Closed-form bounds for a benzenoid C₂₈H₁₆ hydrocarbon of seven rings in the Hubbard model

The molecule is C₂₈H₁₆, with the SMILES c1ccc2c(c1)ccc1c2cc2ccc3cc4ccccc4c4ccc1c2c34. Its 28 carbons, numbered in that order, have one π orbital each, and the 34 bonds are 1–2–3–4–5–6, 7–8–…–28, 1–6, 4–10, 5–7, 9–26, 12–27, 15–28, 17–22 and 23–28. The Hamiltonian is H = −t Σ hᵢⱼ + U Σ nᵢ↑nᵢ↓, where hᵢⱼ = Σσ (c†ᵢσ cⱼσ + h.c.) hops along a bond. Here t = 1 and U = 12, so energies are in units of t.

We bracket E₀, the lowest energy of this finite lattice model with 28 π electrons, from the bond graph and its spectrum. Working figures are rounded, while bounds come from interval arithmetic.

Bounds are rounded outwards (lower ones down, upper ones up), and working figures to the nearest. Gaps and percentages come from the printed bounds.

The graph is bipartite, with the 14 atoms 1, 3, 5, 8, 10, 12, 14, 16, 18, 20, 22, 24, 26 and 28 on one sublattice and 14 on the other, so by Lieb's theorem the ground state has spin 0. Its adjacency matrix A has no zero eigenvalues, and the eigenvalues are ±x, where y = x² solves y¹⁴ − 34y¹³ + 509y¹² − … + 529 = 0. So x = 2.61685, 2.39273, 2.13312, 1.86776, 1.74608, 1.54166, 1.36868, 1.31785, 1.09174, 1 (twice), 0.73956, 0.71007 and 0.33121. Dropping the repulsion gives E₀ ≥ −2Σx ≥ −39.715.

Langer and Mattis's bound splits H − 84 by spin, into two copies of Tσ + 3Σsᵢ(nᵢσ − ½), where Tσ is one spin's hopping and sᵢ = 2nᵢ,−σ − 1 = ±1 is conserved. With s the diagonal matrix of those signs, each is at least −½tr√(A² + 9 − 3(As + sA)). Changing sign on one sublattice reverses only the last term, so by concavity it can be dropped:
E₀ ≥ 84 − tr√(A² + 9) ≈ 84 − 2(3.9809 + 3.8373 + 3.6811 + 3.5339 + 3.4711 + 3.3729 + 3.2975 + 3.2767 + 3.1925 + 2×3.1623 + 3.0898 + 3.0829 + 3.0182) = −10.3188, and the certified bound is E₀ ≥ −10.319.

Counting closed walks avoids the eigenvalues. From tr A² = 68, Jensen's inequality gives E₀ ≥ 84 − 28√(17/7 + 9) ≥ −10.658. The graph has 34 bonds, 52 two-bond paths, 81 three-bond paths, 12 three-armed stars and seven 6-cycles, so tr A⁴ = 2×34 + 4×52 = 276 and tr A⁶ = 2×34 + 12×52 + 6×81 + 12×12 + 12×7 = 1406. The Gauss rule with these moments of y = x² has nodes at the roots of 388y² − 2575y + 2429, 1.1387 and 5.4979, with weights 19.7148 and 8.2852. It can only overestimate √(y + 9), whose fourth derivative is negative, so E₀ ≥ −10.322, which recovers 99% of the 0.339 that Jensen lost.

For upper bounds, let the two spins fill the negative levels of −A with opposite staggered potentials ±Δ. At Δ = 5.8, with ω = √(x² + Δ²), each eigenvalue ±x contributes −x²/ω to the hopping energy and Δ/ω to the total staggered moment.

x | eigenvalues | ω | x²/ω | Δ/ω
2.61685 | 2 | 6.36301 | 1.07621 | 0.91152
2.39273 | 2 | 6.27417 | 0.91250 | 0.92443
2.13312 | 2 | 6.17982 | 0.73630 | 0.93854
1.86776 | 2 | 6.09332 | 0.57252 | 0.95186
1.74608 | 2 | 6.05713 | 0.50334 | 0.95755
1.54166 | 2 | 6.00139 | 0.39603 | 0.96644
1.36868 | 2 | 5.95930 | 0.31435 | 0.97327
1.31785 | 2 | 5.94783 | 0.29199 | 0.97515
1.09174 | 2 | 5.90186 | 0.20195 | 0.98274
1.00000 | 4 | 5.88558 | 0.16991 | 0.98546
0.73956 | 2 | 5.84696 | 0.09354 | 0.99197
0.71007 | 2 | 5.84330 | 0.08629 | 0.99259
0.33121 | 2 | 5.80945 | 0.01888 | 0.99837

The hopping energy is −11.08744, and the moment per atom is m = 0.966811. Each atom's double occupancy is (1 − mᵢ²)/4, and uneven moments only lower the total, so this spin-density wave's repulsion is at most 84(1 − m²) ≈ 5.48323, and E₀ ≤ −5.604. A self-consistent unrestricted determinant reaches −5.607.

A product of singlets puts the six-electron ground state on the hexagons {1, 2, 3, 4, 5, 6}, {9, 10, 11, 12, 26, 27} and {15, 16, 17, 22, 23, 28} (at most −1.3998 each) and the two-electron one on 7–8, 13–14, 18–19, 20–21 and 24–25 (6 − √40 = −0.3246 each). The other 11 bonds average to zero, so E₀ ≤ −5.822.

With the product of singlets, −10.319 ≤ E₀ ≤ −5.822, a gap of 77% of that state's binding energy from separate atoms. Redoing the closed-form constructions at other U, with Δ retuned (to 0, the free determinant, for U ≤ 2), gives:

U | E₀ ≥ | ≤ spin-density wave | ≤ product of singlets | gap to the best of these
0.5 | −36.419 | −36.214 | −30.653 | 0.57%
1 | −33.510 | −32.714 | −27.611 | 2.4%
2 | −28.669 | −25.714 | −22.408 | 11%
4 | −21.802 | −15.559 | −15.148 | 40%
8 | −14.209 | −8.294 | −8.504 | 67%
16 | −8.032 | −4.223 | −4.411 | 82%